18 strictly correlated electrons in an exponential dot with a dome-shaped core

In the continuous plane, 18 electrons have a density ρ that is the sum of a part ∝ (1 − r²/4)² for r < 2, holding 1.5, and a part ∝ exp(−0.4r), holding 16.5. Pairs at distance d repel with w = 1/d. V is the least mean repulsion of any plan, a joint distribution of the 18 positions with density ρ.

Bounds on V and on integrals are rounded outwards (lower ones down, upper ones up), and percentages come from the printed numbers unless stated otherwise. The tangent's constant term is rounded down.

For a closed-form bound, project each position stereographically to a unit vector X in three dimensions, with r = 2.6 on the equator. Then 1/d = cc′/|X − X′| for c² = 5.2/(6.76 + r²). By its tangent in |X − X′|² near 1.45², 1/|X − X′| is at least 0.7064 + 0.328 X·X′. The pair sums are squares of Σc and ΣcX less self-terms, and a mean square is at least the squared mean. With ∫ρc ≥ 9.197, ∫ρc² ≤ 5.528 and |∫ρcX| ≥ 0.39, this gives V ≥ ½[0.7064(9.197² − 5.528) + 0.328(0.39² − 5.528)] ≥ 27.0.

Upper bounds. The mean number N(r) within r is 1, 2, … at r = 0.691, 1.04, 1.37, 1.73, 2.14, 2.56, 2.97, 3.40, 3.84, 4.32, 4.83, 5.41, 6.06, 6.84, 7.80, 9.12, 11.3. Cut ρ into 1800 thin annuli of equal weight, deal them into 100 equally likely configurations, optimize each one's angles and rotate it at random. Placing electrons at N(r) = t, 1 + t, 2 + t, … for 0 < t < 1 gives V ≤ 30.8260, the zigzag t, 2 − t, 2 + t, 4 − t, 4 + t, … gives 30.7387, and annealing the deal gives 30.7178 (10 s).

Lower bounds. Suppose w ≥ g = u(r) + u(r′) + Σ_{l≤L} K_l(r, r′) cos lθ at all radii and mutual angles θ, where each kernel K_l is positive semidefinite. Summed over all pairs and self-pairs, its term is a sum of squared multipole moments, which average at least those of ρ (zero for l > 0). So V ≥ 17∫ρu + ½∬ρρK₀ − ½Σ∫ρK_l(r, r). A semidefinite program finds g in 20 radial splines, and interval arithmetic checks it everywhere, lowering it slightly where needed. Gaps to the best plan are relative to its repulsion:
L | unknowns | V ≥ | gap | time | g at r = r′ = 3.8
0 | 210 | 22.7967 | 26% | 5 s | 0.132
1 | 420 | 28.2079 | 8.2% | 10 s | 0.185 + 0.079 cos θ
2 | 630 | 29.8810 | 2.7% | 12 s | 0.216 + 0.121 cos θ + 0.036 cos 2θ
3 | 840 | 30.4547 | 0.86% | 10 s | 0.235 + 0.149 cos θ + 0.058 cos 2θ + 0.018 cos 3θ
4 | 1050 | 30.6346 | 0.27% | 11 s | 0.248 + 0.168 cos θ + 0.073 cos 2θ + 0.029 cos 3θ + 0.008 cos 4θ
6 | 1470 | 30.6894 | 0.092% | 21 s | 0.257 + 0.183 cos θ + 0.085 cos 2θ + 0.038 cos 3θ + 0.015 cos 4θ + 0.005 cos 5θ + 0.001 cos 6θ
8 | 1890 | 30.6910 | 0.087% | 39 s | 0.257 + 0.183 cos θ + 0.085 cos 2θ + 0.038 cos 3θ + 0.015 cos 4θ + 0.005 cos 5θ + 0.001 cos 6θ
Terms of g under 0.0005 in size are left out.

So 30.6910 ≤ V ≤ 30.7178. What follows is uncertified. In the best plan, multipole fluctuations account for 6% of the unrounded gap (l = 1), 5% (l = 2), 6% (l = 3), 4% (l = 4), 8% (l = 5) and 2% (l = 6). The rest is any other l, w − g on the plan's pairs, and discretization.

The bound's derivative approximates the Kantorovich potential v = δV/δρ; a trap −v would balance the repulsion. The last three columns are averages over the best plan, for an electron at r and for the count within r:
r | N(r) | ρ | v − v(16) | r² × outward force | distance to nearest neighbour | count's variance
0.29 | 0.20 | 0.72 | 5.32 | 0.04 | 1.3 | 0.2
0.52 | 0.60 | 0.65 | 5.19 | 0.19 | 1.3 | 0.2
1.2 | 2.50 | 0.41 | 4.58 | 1.43 | 1.4 | 0.4
1.9 | 4.42 | 0.20 | 3.91 | 3.21 | 1.7 | 0.5
2.6 | 6.10 | 0.15 | 3.34 | 5.02 | 2.0 | 0.1
3.4 | 8.01 | 0.11 | 2.80 | 7.05 | 2.4 | 0.8
4.3 | 9.96 | 0.075 | 2.30 | 9.35 | 2.8 | 0.7
5.3 | 11.82 | 0.050 | 1.85 | 11.42 | 3.4 | 0.8
6.6 | 13.71 | 0.030 | 1.39 | 13.45 | 4.1 | 0.4
8.4 | 15.50 | 0.015 | 0.921 | 15.25 | 5.0 | 0.5
13 | 17.44 | 0.0023 | 0.244 | 16.73 | 8.3 | 0.3
16 | 17.80 | 0.00070 | 0 | 16.92 | 11 | 0.2

How closely the rounded series for g follow w at r = r′ = 3.8 (rounded and not yet lowered, they can slightly exceed it):
θ | w | L = 1 | L = 2 | L = 4 | L = 8
15° | 1.008 | 0.261 | 0.364 | 0.498 | 0.543
30° | 0.508 | 0.253 | 0.339 | 0.426 | 0.445
45° | 0.344 | 0.241 | 0.302 | 0.338 | 0.341
60° | 0.263 | 0.225 | 0.259 | 0.263 | 0.264
75° | 0.216 | 0.205 | 0.216 | 0.212 | 0.216
90° | 0.186 | 0.185 | 0.180 | 0.183 | 0.186
105° | 0.166 | 0.165 | 0.154 | 0.166 | 0.166
120° | 0.152 | 0.146 | 0.138 | 0.153 | 0.152
150° | 0.136 | 0.117 | 0.129 | 0.135 | 0.137
180° | 0.132 | 0.106 | 0.131 | 0.132 | 0.132

Each program's dual is a relaxed pair distribution. In any plan 18 + 2⟨Σ_{i<j} cos lθ⟩ is a mean square, but these distributions need to keep it nonnegative only for l ≤ L:
l | L = 1 | L = 2 | L = 4 | L = 8 | plan
1 | 0.4 | 0.1 | 0.4 | 0.4 | 0.6
2 | −276 | 2.0 | 0.7 | 1.1 | 0.8
3 | 67 | −248 | 2.9 | 2.1 | 2.8
4 | 287 | 91 | 2.8 | 6 | 10
5 | −56 | 30 | −133 | 10 | 3
6 | −217 | 229 | 102 | 18 | 20